Quantum Max Cut on a graph with 7 vertices and 10 edges

On 7 qubits, hᵢⱼ = (1 − SWAPᵢⱼ)/2 projects on a singlet. Bound the top eigenvalue λ of Σ hᵢⱼ over the 10 edges 1–2, 1–7, 2–3, 2–4, 3–4, 3–5, 4–5, 4–7, 5–6, 6–7.

Bounds are rounded outwards (lower ones down, upper ones up). Percentages come from the printed bounds, and the share of λ that the matching achieves is rounded down.

Any state's score bounds λ from below. A maximum cut, {1,3,4,6} | {2,5,7}, misses 3–4, and scores 9/2 as a product state. Singlets on the matching 2–4, 3–5, 6–7 leave 1/4 on the other edges, and score 3 + 7/4 = 4.75.

From above, a star of d edges has Σh ≤ (d+1)/2, so the positive parts of 2⟨h⟩ − 1 form a fractional matching. Its dual, yᵢ + yⱼ ≥ 1 with y = 1/2 on every vertex, gives λ ≤ (10 + 3.5)/2 = 6.75.

Squares of Hermitian operators are nonnegative, and expand by h² = h and {hᵢⱼ, hᵢₖ} = (hᵢⱼ + hᵢₖ − hⱼₖ)/2. Images are under (1 6)(2 5).
  (4 − 3h₁₂ − 2h₁₇)² = 16 − 12h₁₂ − 9h₁₇ − 3h₂₇, weight 14, 2 images
  (8 − 5h₁₂ − 4(h₂₃ + h₂₄))² = 64 − 35h₁₂ − 30(h₂₃ + h₂₄) − 10(h₁₃ + h₁₄) − 8h₃₄, weight 18, 2 images
  (9 − 4(h₁₇ + h₆₇) − 5h₄₇)² = 81 − 38(h₁₇ + h₆₇) − 45h₄₇ − 10(h₁₄ + h₄₆) − 8h₁₆, weight 18
  (3 − 2(h₂₃ + h₂₄ + h₃₄))² = 9 − 6(h₂₃ + h₂₄ + h₃₄), weight 45, 2 images
The weighted sum is ≥ 0, with constant 2×14×16 + 2×18×64 + 18×81 + 2×45×9 = 5020. Dropping non-edges, each coefficient of −h should reach 810:
  1–2, 5–6: 14×12 + 18×35 = 798, short by 12 each
  1–7, 6–7: 14×9 + 18×38 = 810
  2–3, 3–5: 18×30 + 45×6 = 810
  2–4, 4–5: 18×30 + 45×6 = 810
  3–4: 2×18×8 + 2×45×6 = 828
  4–7: 18×45 = 810
Since h ≤ 1, λ ≤ (5020 + 24)/810 < 6.2272.

Diagonalization certifies 5.91397 ≤ λ ≤ 5.91398. Measured from the lower end, the stars are 14% off and these squares 5.3%. At level k of a hierarchy, a semidefinite program finds the best sum of squares of degree-k polynomials in Paulis or swaps:
  Pauli level 1 (13 moments): λ ≤ 8.5001, 44% off
  swap level 1 (70 moments): λ ≤ 5.9709, 0.96% off
  Pauli level 2 (70 moments): λ ≤ 5.9271, 0.22% off
  swap level 2 (127 moments, 0.6 s): λ ≤ 5.91398, <0.001% off

Uncertified ⟨h⟩ at swap level 1 (in brackets, the top eigenstate), for one edge of each symmetry class: 0.72 (0.69) on 1–2, 0.65 (0.65) on 1–7, 0.60 (0.64) on 2–3, 0.60 (0.62) on 2–4, 0.16 (0.05) on 3–4, 0.67 (0.68) on 4–7. The relaxation puts 7.561 on the 21 pairs within {1…7}, where a total spin ≥ 1/2 allows (7 − 1)(7 + 3)/8 = 7.5. That constraint alone gives 5.9567, closing 25% of the gap.

Total spin 7/2 scores 0. For each lower total spin S, the top eigenvalue, and its bound from swap level 1 with ⟨hS²⟩ = S(S+1)⟨h⟩ imposed:
  S = 5/2, irrep [6,1], dimension 7 − 1 = 6: x/2 ≈ 2.809, where x² − 9x + 19 = 0; bound 2.810
  S = 3/2, irrep [5,2], dimension 21 − 7 = 14: 4.713; bound 4.782
  S = 1/2, irrep [4,3], dimension 35 − 21 = 14: 5.914; bound 5.957
Only S = 1/2 has a bound reaching λ.

By the printed squares alone, the matching achieves 4.75/6.2272 ≥ 76.2% of λ.